Blume–Capel model on the centred rectangular lattice, with J₁, J₂, J₃, J₄, h and D

The infinite centred rectangular lattice consists of the integer points (x, y) with x + y even, with metric R² = x² + 2y². Each site has a spin S = 0 or ±1, and H = Σ J SᵢSⱼ + Σ D Sᵢ² − Σ h Sᵢ, counting each pair once, with couplings labelled by symmetry class.

class | R² | example | pairs per site
1 | 3 | (0,0) to (1,1) | 2
2 | 4 | (0,0) to (2,0) | 1
3 | 8 | (0,0) to (0,2) | 1
4 | 11 | (0,0) to (3,1) | 2

Bound the ground-state energy per site, E₀, for (J₁, J₂, J₃, J₄, h, D) = (12, 9, −2, −1, 66, 13), (10, 4, 9, −9, 25, 25), (−8, 5, 2, 2, 6, 10) and (10, 8, 7, −5, 8, 17).

With spatial averages M = ⟨S⟩, Q = ⟨S²⟩ and C = ⟨SᵢSⱼ⟩, the energy per site is E = 2J₁C₁ + J₂C₂ + J₃C₃ + 2J₄C₄ − hM + DQ. An inequality that holds in every state of a small cluster can be averaged over all the cluster's symmetry images. That makes it a linear constraint on these moments in any configuration, periodic or not. Below, a, b, c, … are the values on a cluster's sites, in order, and brackets give the classes of their pairs. Each step adds a constraint that the last optimum violates, and minimizes E again. The steps were picked from a wider search, with the final certificate known.

For (12, 9, −2, −1, 66, 13), E = −66M + 13Q + 24C₁ + 9C₂ − 2C₃ − 2C₄. Term by term, E ≥ −103 at the moments (M, Q, C₁, C₂, C₃, C₄) = (1, 0, −1, −1, 1, 1).
On the site a (0,0), the integer N = a has ⟨N⟩ = M and ⟨N²⟩ = Q, so N(N−1) ≥ 0 gives L₁ = −M + Q ≥ 0. It was −1 at the last optimum; now linear programming gives E ≥ −90 at (1, 1, −1, −1, 1, 1).
On (0,0), (1,1) [in class 1], (a+b−1)(a+b−2) ≥ 0 gives L₂ = 1 − 3M + Q + C₁ ≥ 0. It was −2; now E ≥ −46 at (1/3, 1, −1, −1, 1, 1).
On the sites of L₂, (a+b)(a+b−1) ≥ 0 gives L₃ = −M + Q + C₁ ≥ 0. It was −1/3; now E ≥ −45 at (1/2, 1, −1/2, −1, 1, 1).
On (0,0), (2,0) [in class 2], (a+b−1)(a+b−2) ≥ 0 gives L₄ = 1 − 3M + Q + C₂ ≥ 0. It was −1/2; now E ≥ −81/2 at (1/2, 1, −1/2, −1/2, 1, 1).
On the sites of L₂, −a − b + ab ≥ −1 in all 3² states, so L₅ = 1 − 2M + C₁ ≥ 0. It was −1/2; now E ≥ −127/4 at (1/4, 3/4, −1/2, −1, 1, 1).
On (0,0), (0,2) [in class 3], (a−b)(a−b−1) ≥ 0 gives L₆ = Q − C₃ ≥ 0. It was −1/4; now E ≥ −125/4 at (1/4, 3/4, −1/2, −1, 3/4, 1).
On (0,0), (3,1) [in class 4], (a−b)(a−b−1) ≥ 0 gives L₇ = Q − C₄ ≥ 0. It was −1/4; now E ≥ −123/4 at (1/4, 3/4, −1/2, −1, 3/4, 3/4).
On the sites of L₄, −a − b + ab ≥ −1 in all 3² states, so L₈ = 1 − 2M + C₂ ≥ 0. It was −1/2; now E ≥ −57/2 at (1/2, 1/2, 0, 0, 1/2, 1/2).
On the triangle a (0,0), b (2,0), c (1,1) [ac, bc in class 1; ab in 2], (a+b+c−1)(a+b+c−2) ≥ 0 gives L₉ = 2 − 9M + 3Q + 4C₁ + 2C₂ ≥ 0. It was −1; now E ≥ −27 at (2/3, 2/3, 1/3, 1/3, 2/3, 2/3).
The certificate is E + 27 = (9/2)L₁ + 18L₅ + 2L₆ + 2L₇ + 6L₈ + (3/2)L₉, in which no term is negative. From above, a search of periodic cells suggests S = 0 where x ≡ 0 mod 3; otherwise S = +1 (3-site cell). Per cell SᵢSⱼ sums to 2 over 6, 1 over 3, 2 over 3 and 4 over 6 pairs, which matches the optimum, so E₀ = −27.
Relative to the ordering energy (a uniformly random configuration’s energy minus this one’s), 26/3 + 27 = 107/3, the gap went 213%, 177%, 53%, 50%, 38%, 13%, 12%, 11%, 4.2%, 0, and dropping one constraint reopens it to 11% (L₅), 1.9% (L₆), 1.9% (L₇), 1.7% (L₈) or 4.2% (L₉). Dropping just L₁ costs nothing. For general couplings the multipliers are (J₃ + 2J₄ + h + D − 4J₁ − 2J₂)/2 on L₁, (2h − 2J₁ − 4J₂ − 2J₃ − 4J₄ − 2D)/3 on L₅, −J₃ on L₆, −2J₄ on L₇, (J₂ + h − 4J₁ − J₃ − 2J₄ − D)/3 on L₈ and (4J₁ + 2J₂ + J₃ + 2J₄ − h + D)/6 on L₉. Varying J₂ alone, the proof holds for 9/2 ≤ J₂ ≤ 27/2. Below 9/2 the structure is beaten by S = +1 everywhere, with moments (1, 1, 1, 1, 1, 1). Above 27/2 it is beaten by S = −1 where x ≡ 0 mod 3; otherwise S = +1 (3-site cell), with moments (1/3, 1, −1/3, −1/3, 1, 1).

For (10, 4, 9, −9, 25, 25), E = −25M + 25Q + 20C₁ + 4C₂ + 9C₃ − 18C₄. With L₁ to L₉, E ≥ −24 at (0, 1, −1, −1/2, −1, 1).
On (0,0), (3,1), (0,2) [ac in 3; ab, bc in 4], (a−b+c)(a−b+c−1) ≥ 0 gives L₁₀ = −M + 3Q + 2C₃ − 4C₄ ≥ 0. It was −3; now E ≥ −11 at (−1/6, 5/6, −1, −1, −1, 1/6).
On the sites of L₉, (a+b+c)(a+b+c−1) ≥ 0 gives L₁₁ = −3M + 3Q + 4C₁ + 2C₂ ≥ 0. It was −3; now E ≥ −13/2 at (0, 1, −1, 1/2, −1, 1/4).
On the rhombus a (1,−1), b (0,0), c (2,0), d (1,1) [ab, ac, bd, cd in 1; bc in 2; ad in 3], N = a+b+c+d has ⟨N⟩ = 4M and ⟨N²⟩ = 4Q + 8C₁ + 2C₂ + 2C₃, so (N−1)(N−2) ≥ 0 gives L₁₂ = 1 − 6M + 2Q + 4C₁ + C₂ + C₃ ≥ 0. It was −3/2, but (0, 1, −1, 1/2, 1/2, 1) still reaches −13/2.
On the sites of L₁₀, (2a−3b+2c)(2a−3b+2c−1) ≥ 0 gives L₁₃ = −M + 17Q + 8C₃ − 24C₄ ≥ 0. It was −3; now E ≥ −17/4 at (0, 1, −1, 1/2, 1/2, 7/8).
On (−2,0), (0,0), (1,1) [bc in 1; ab in 2; ac in 4], (b+c−a)(b+c−a−1) ≥ 0 gives L₁₄ = −M + 3Q + 2C₁ − 2C₂ − 2C₄ ≥ 0. It was −7/4; now E ≥ −3 at (1/3, 1/3, 0, 0, 1/3, 1/3).
The certificate is E + 3 = L₁₀ + (3/2)L₁₁ + 3L₁₂ + (1/2)L₁₃ + L₁₄. Take S = +1 where x ≡ 0 mod 3; otherwise S = 0 (3-site cell). Per cell SᵢSⱼ sums to 0 over 6, 0 over 3, 1 over 3 and 2 over 6 pairs, which matches the optimum, so E₀ = −3.
Relative to the ordering energy, 50/3 + 3 = 59/3, the gap went 107%, 41%, 18%, 18%, 6.4%, 0, and dropping one constraint reopens it to 2.5% (L₁₀), 14% (L₁₁), 15% (L₁₂), 5.7% (L₁₃) or 6.4% (L₁₄). The simpler choice of S = 0 everywhere has moments (0, 0, 0, 0, 0, 0), so the certificate's nonzero term is L₁₂ = 1, and it lies 3·1 = 3 above the lower bound.

For (−8, 5, 2, 2, 6, 10), E = −6M + 10Q − 16C₁ + 5C₂ + 2C₃ + 4C₄. With L₁ to L₁₄, E ≥ −27 at (0, 0, 1, −1, −1, −1).
On the sites of L₄, (a+b)(a+b−1) ≥ 0 gives L₁₅ = −M + Q + C₂ ≥ 0. It was −1; now E ≥ −22 at (0, 0, 1, 0, −1, −1).
On the sites of L₆, (a+b)(a+b+1) ≥ 0 gives L₁₆ = M + Q + C₃ ≥ 0. It was −1; now E ≥ −20 at (1/2, 1/2, 1, 0, −1, −1).
On the sites of L₇, (a+b)(a+b−1) ≥ 0 gives L₁₇ = −M + Q + C₄ ≥ 0. It was −1; now E ≥ −17 at (0, 1, 1, −1, −1, −1).
On the sites of L₉, (a+b−c)(a+b−c−1) ≥ 0 gives L₁₈ = −M + 3Q − 4C₁ + 2C₂ ≥ 0. It was −3; now E ≥ −19/2 at (0, 1, 1, 1/2, −1, −1).
On the rhombus a (1,−1), b (0,0), c (2,0), d (1,1), add these lines, whose means follow the arrows:
  a + d − 2(b + c) → −2M
  3(b² + c²) + a² + d² → 8Q
  −4(ab + ac + bd + cd) → −16C₁
  7bc → 7C₂
  2ad → 2C₃
Over 3⁴ states the least sum is −1, so L₁₉ = 1 − 2M + 8Q − 16C₁ + 7C₂ + 2C₃ ≥ 0. It was −11/2; now E ≥ −5 at (1, 1, 1, 1, 1, 0).
On a (1,−1), b (−2,0), c (0,0), d (2,0), e (4,0), f (1,1), add:
  −(a + b + e + f) → −4M
  a² + c² + d² + f² → 4Q
  −2(ac + ad + cf + df) → −8C₁
  2cd − (bc + de) → 0, in class 2
  2af → 2C₃
  ab + ae + bf + ef → 4C₄
Over 3⁶ states the least sum is −2, so L₂₀ = 1 − 2M + 2Q − 4C₁ + C₃ + 2C₄ ≥ 0. It was −2; now E ≥ −7/3 at (1/3, 1, 1/2, −1/3, 1, −2/3).
On the parallelogram a (0,0), b (2,0), c (−1,1), d (1,1), add:
  −(b + c) → −2M
  a² + b² + c² + d² → 4Q
  −2(ac + bd) − 3ad → −7C₁
  2(ab + cd) → 4C₂
Over 3⁴ states the least sum is −1, so L₂₁ = 1 − 2M + 4Q − 7C₁ + 4C₂ ≥ 0. It was −1/2; now E ≥ −15/7 at (1/7, 5/7, 3/7, −1/7, 5/7, −4/7).
The certificate is E + 15/7 = (2/21)L₆ + (8/7)L₁₇ + (4/7)L₁₈ + (1/3)L₁₉ + (10/7)L₂₀ + (8/21)L₂₁. Take S = −1 where x ≡ 0, 1 mod 7; S = 0 for 2, 6; otherwise S = +1 (7-site cell). Per cell SᵢSⱼ sums to 6 over 14, −1 over 7, 5 over 7 and −8 over 14 pairs, which matches the optimum, so E₀ = −15/7.
Relative to the ordering energy, 20/3 + 15/7 = 185/21, the gap went 282%, 225%, 203%, 169%, 84%, 32%, 2.2%, 0, and dropping one constraint reopens it to 0.27% (L₆), 5.1% (L₁₇), 1.4% (L₁₈), 6.3% (L₁₉), 32% (L₂₀) or 2.2% (L₂₁). For general couplings the multipliers are (2J₂ + 44J₄ − 12J₁ − 24J₃ − 19h − 3D)/21 on L₆, (8J₁ + 8J₂ + 2J₃ + 22J₄ − 6h + 2D)/7 on L₁₇, (4J₁ − 10J₂ + 8J₃ − 38J₄ + 11h + 8D)/7 on L₁₈, (J₂ + 4J₄ − 2h)/3 on L₁₉, (3h − 4J₁ − 4J₂ − J₃ − 4J₄ − D)/7 on L₂₀ and (8J₂ + 8J₄ + 8h − 6J₁ − 12J₃ − 12D)/21 on L₂₁. Varying D alone, the proof holds for 19/2 ≤ D ≤ 32/3.

For (10, 8, 7, −5, 8, 17), E = −8M + 17Q + 20C₁ + 8C₂ + 7C₃ − 10C₄. With L₁ to L₂₁, E ≥ −21/2 at (−1, 1, −1, −1, 0, 3/4).
On the sites of L₂, (a+b)(a+b+1) ≥ 0 gives L₂₂ = M + Q + C₁ ≥ 0. It was −1; now E ≥ −26/3 at (−1/3, 1, −2/3, −2/3, −2/3, 1/2).
On the sites of L₁₀, −ab + ac − bc ≥ −1 in all 3³ states, so L₂₃ = 1 + C₃ − 2C₄ ≥ 0. It was −2/3; now E ≥ −28/5 at (−1/5, 1, −4/5, −1/5, −4/5, 1/10).
On the sites of L₁₂, N = a+b+c+d has ⟨N⟩ = 4M and ⟨N²⟩ = 4Q + 8C₁ + 2C₂ + 2C₃, so N(N−1) ≥ 0 gives L₂₄ = −2M + 2Q + 4C₁ + C₂ + C₃ ≥ 0. It was −9/5; now E ≥ −181/44 at (−17/44, 31/44, −7/22, −1, 1/11, 6/11).
On the sites of L₁₀, a² + 2b² + c² − 3ab + 2ac − 3bc ≥ 0 in all 3³ states, so L₂₅ = 2Q + C₃ − 3C₄ ≥ 0. It was −3/22; now E ≥ −19/5 at (−2/5, 4/5, −2/5, −1, 1/5, 3/5).
On a (1,−1), b (−2,0), c (0,0), d (2,0), e (1,1), add:
  −(b + c + d) → −3M
  3(c² + d²) + 2(a² + e²) + b² → 11Q
  4(ac + ad + ce + de) → 16C₁
  6cd → 6C₂
  4ae → 4C₃
  −2(ab + be) → −4C₄
Over 3⁵ states the least sum is 0, so L₂₆ = −3M + 11Q + 16C₁ + 6C₂ + 4C₃ − 4C₄ ≥ 0. It was −4; now E ≥ −31/28 at (5/28, 3/4, −1/7, −4/7, 0, 1/2).
On the sites of L₂₆, add:
  −(a + e) − 2(c + d) → −6M
  2(b² + c² + d²) + a² + e² → 8Q
  2(ac + ad + ce + de) → 8C₁
  4cd → 4C₂
  2ae → 2C₃
  −2(ab + be) → −4C₄
Over 3⁵ states the least sum is 0, so L₂₇ = −3M + 4Q + 4C₁ + 2C₂ + C₃ − 2C₄ ≥ 0. It was −1/4; now E ≥ −4/5 at (1/10, 7/10, −1/8, −1/2, −1/5, 2/5).
On the sites of L₂₀, add:
  −(b + e) − 2(c + d) → −6M
  5(b² + e²) + 4(a² + f²) + 2(c² + d²) → 22Q
  4(bc + cd + de) → 12C₂
  12af → 12C₃
  −8(ab + ae + bf + ef) → −32C₄
Over 3⁶ states the least sum is −4, so L₂₈ = 2 − 3M + 11Q + 6C₂ + 6C₃ − 16C₄ ≥ 0. It was −6/5; now E ≥ −2/3 at (1/9, 7/9, −5/18, −1/3, 1/9, 5/9).
The certificate is E + 2/3 = (4/9)L₂₃ + (4/3)L₂₄ + (8/9)L₂₅ + (2/3)L₂₆ + L₂₇ + (1/9)L₂₈. Take S = 0 where 3x − y ≡ 0, 4 mod 9; S = −1 for 1, 2, 3; otherwise S = +1 (9-site cell). Per cell SᵢSⱼ sums to −5 over 18, −3 over 9, 1 over 9 and 10 over 18 pairs, which matches the optimum, so E₀ = −2/3.
Relative to the ordering energy, 34/3 + 2/3 = 12, the gap went 82%, 67%, 41%, 29%, 26%, 3.7%, 1.1%, 0, and dropping one constraint reopens it to 0.91% (L₂₃), 2.0% (L₂₄), 0.58% (L₂₅), 19% (L₂₆), 1.4% (L₂₇) or 1.1% (L₂₈). As M = 1/9 − (7/54)L₂₃ − (2/9)L₂₄ + (2/27)L₂₅ + (5/36)L₂₆ − (1/3)L₂₇ + (1/108)L₂₈, any configuration within ε of E₀ has 1/9 − (1/3)ε ≤ M ≤ 1/9 + (5/24)ε.

The searches whose results were kept took 0.8 s.